Relaxation rate of a facilitated spin chain

In equilibrium the sites of an infinite chain independently hold 0 or 1, with probabilities 1/5 and 4/5. Site i is redrawn at rate 1 if at least one of the sets {i + 1}, {i + 2} and {i − 1, i + 3} holds only 1's, and is frozen otherwise. Bound the generator's gap Δ.

All bounds are rounded outwards (lower ones down, upper ones up). The percentage width comes from the printed bounds, as does the percentage after “at least”, which is rounded down.

Minus the generator is H = Σhᵢ, where hᵢ = g(1 − average over site i), and the rate g depends on the context, which is written with a dot for that site. A site with 111 on its right is always mobile, so that string can spread to free any site, and only constants are invariant.

On 2 free sites (in parentheses) between fixed ones, the nonzero blocks of H are
0(00,01,10,11)010 (and 1 more with this spectrum): [[4,−4,0,0], [−1,5,0,−4], [0,0,4,−4], [0,−1,−1,2]]/5, characteristic polynomial x(x − 1)(5x² − 10x + 4), eigenvalues 0, (5 − √5)/5, 1, (5 + √5)/5
0(00,01,10,11)100 (and 9 more with this spectrum): [[8,−4,−4,0], [−1,5,0,−4], [−1,0,5,−4], [0,−1,−1,2]]/5, eigenvalues 0, 1 (×2), 2
0(01,11)000 (and 1 more with this spectrum): [[4,−4], [−1,1]]/5, eigenvalues 0, 1
0(01,10,11)001 (and 1 more with this spectrum): [[4,0,−4], [0,4,−4], [−1,−1,2]]/5, eigenvalues 0, 4/5, 6/5

On 3 free sites, the slowest blocks of H are
0(000,001,010,011,100,101,110,111)010 (and 3 more with this spectrum): [[4,−4,0,0,0,0,0,0], [−1,9,0,−4,0,−4,0,0], [0,0,8,−4,0,0,−4,0], [0,−1,−1,6,0,0,0,−4], [0,0,0,0,8,−4,−4,0], [0,−1,0,0,−1,6,0,−4], [0,0,−1,0,−1,0,6,−4], [0,0,0,−1,0,−1,−1,3]]/5, characteristic polynomial x(x − 1)(x − 2)(25x² − 70x + 44)(25x³ − 105x² + 126x − 44), eigenvalues 0, 0.632, (7 − √5)/5, 1, 1.15, …
0(001,010,011,101,110,111)001 (and 1 more with this spectrum): [[8,0,−4,−4,0,0], [0,8,−4,0,−4,0], [−1,−1,6,0,0,−4], [−1,0,0,5,0,−4], [0,−1,0,0,5,−4], [0,0,−1,−1,−1,3]]/5, eigenvalues 0, 4/5, 1, 6/5, 9/5, …

Upper bounds. A test function Σₓe^(ikx)uₓ gives Δ ≤ f/S, its Dirichlet form over its variance, per site. Below, [w] is 1 where the string w occurs and 0 elsewhere. For u = [0] at k = 0, f sums probability × rate × |change|² over one direction of each move that contributes: (1→0)01 16/125 × 1/5 × 1; (1→0)1 16/25 × 1/5 × 1; 1(1→0)001 64/3125 × 1/5 × 1. S is the Fourier sum of the covariances at all distances, and both come from unrounded values. The best few distinct bounds from each length of string, with k the best multiple of π/2 or π/3 for each u:
u | mean | covariance at distance 0, 1, … | k | S | f | Δ ≤
[0] | 1/5 | 4/25 | 0 | 4/25 | 2464/15625 | 616/625
[10] | 4/25 | 84/625, −16/625 | π | 116/625 | 3216/15625 | 804/725
[11] | 16/25 | 144/625, 64/625 | 0 | 272/625 | 7184/15625 | 449/425
[101] | 16/125 | 0.112, −256/15625, 64/15625 | π | 2384/15625 | 2512/15625 | 157/149
[111] | 64/125 | 0.250, 0.147, 0.0655 | 0 | 2112/3125 | 59776/78125 | 934/825
[0000] | 1/625 | 0.00160, 0.000317, 24/390625, 4/390625 | 0 | 928/390625 | 208/78125 | 65/58
[00000] | 1/3125 | 0.000320, 0.0000639, 0.0000127, 2.46×10⁻⁶, … | 0 | 0.000479 | 0.000532 | 1.12
[000000] | 1/15625 | 0.0000640, 0.0000128, 2.56×10⁻⁶, 5.08×10⁻⁷, … | 0 | 0.0000959 | 0.000106 | 1.11
Optimizing u on 2, 3, 7, 9 sites (2, 4, 64, 256 parameters, 0.3 s) gives Δ ≤ 0.984, 0.975, 0.831, 0.803 at k = 0.

Lower bounds. Let εₘ be the least nonzero level of m consecutive terms with the worst fixed boundary. Terms more than 3 apart commute, so their products are ≥ 0, and ‖h‖ ≤ 1. Squaring the block and adding its translates, as Knabe did, then gives Δ ≥ (mεₘ − 3²)/(m − 3), which no length below makes positive. More flexibly, a semidefinite program makes Σᵢⱼhᵢhⱼ/(m − |i − j|) − γΣhᵢ/m + Y⊗1 − 1⊗Y ≥ 0 on the block, where Y acts on the excited states of m − 1 terms, within each class of strings that they connect. Over all translates Y cancels and only distant products are missing, so H² ≥ γH and Δ ≥ γ.
m | largest matrix | εₘ ≥ | that boundary | unknowns in Y | γ | seconds
4 | 16 | 0.6190 | 0…010 | 380 | 0.724 | 0.1
5 | 32 | 0.6224 | 0…010 | 1644 | 0.734 | 1
6 | 64 | 0.6210 | 0…010 | – | not run | 0.02
7 | 128 | 0.6205 | 0…010 | – | not run | 0.09
8 | 256 | 0.6202 | 0…010 | – | not run | 0.4

What mattered at m = 5. Each version of that inequality is limited by a worst block state (uncertified), whose products at distance 0, 1, … add up to about the best γ, in units of its energy. With Y = 0 it has 1, 13, 6, 5, 75% of its energy on successive terms (averaged over degenerate states), whereas Y forces equal shares.
version | % of its energy in the leading contexts | products by distance | γ
Y = 0 | 0·010: 42, 0·011: 38, 1·001: 9, 0·101: 4, the rest: 7 | 1.000, 0.027, −0.141, −0.554, 0.001 | 0.333
no products beyond distance 3 | 0·011: 44, 0·111: 20, 0·010: 18, 0·101: 11, the rest: 7 | 1.000, 0.273, −0.574, 0.026 | 0.725
full | 0·011: 45, 0·111: 19, 0·010: 18, 0·101: 11, the rest: 7 | 1.000, 0.276, −0.570, 0.022, 0.007 | 0.734

So 0.734 ≤ Δ ≤ 0.803, a width of 8.6% of the upper bound. The level ε₈ ≤ 0.6203, with <1, 1, 2, 3, 5, 17, 12, 60% of its energy on successive terms (averaged over its degenerate states), lies at least 15% below Δ: the ends put it inside the bulk gap.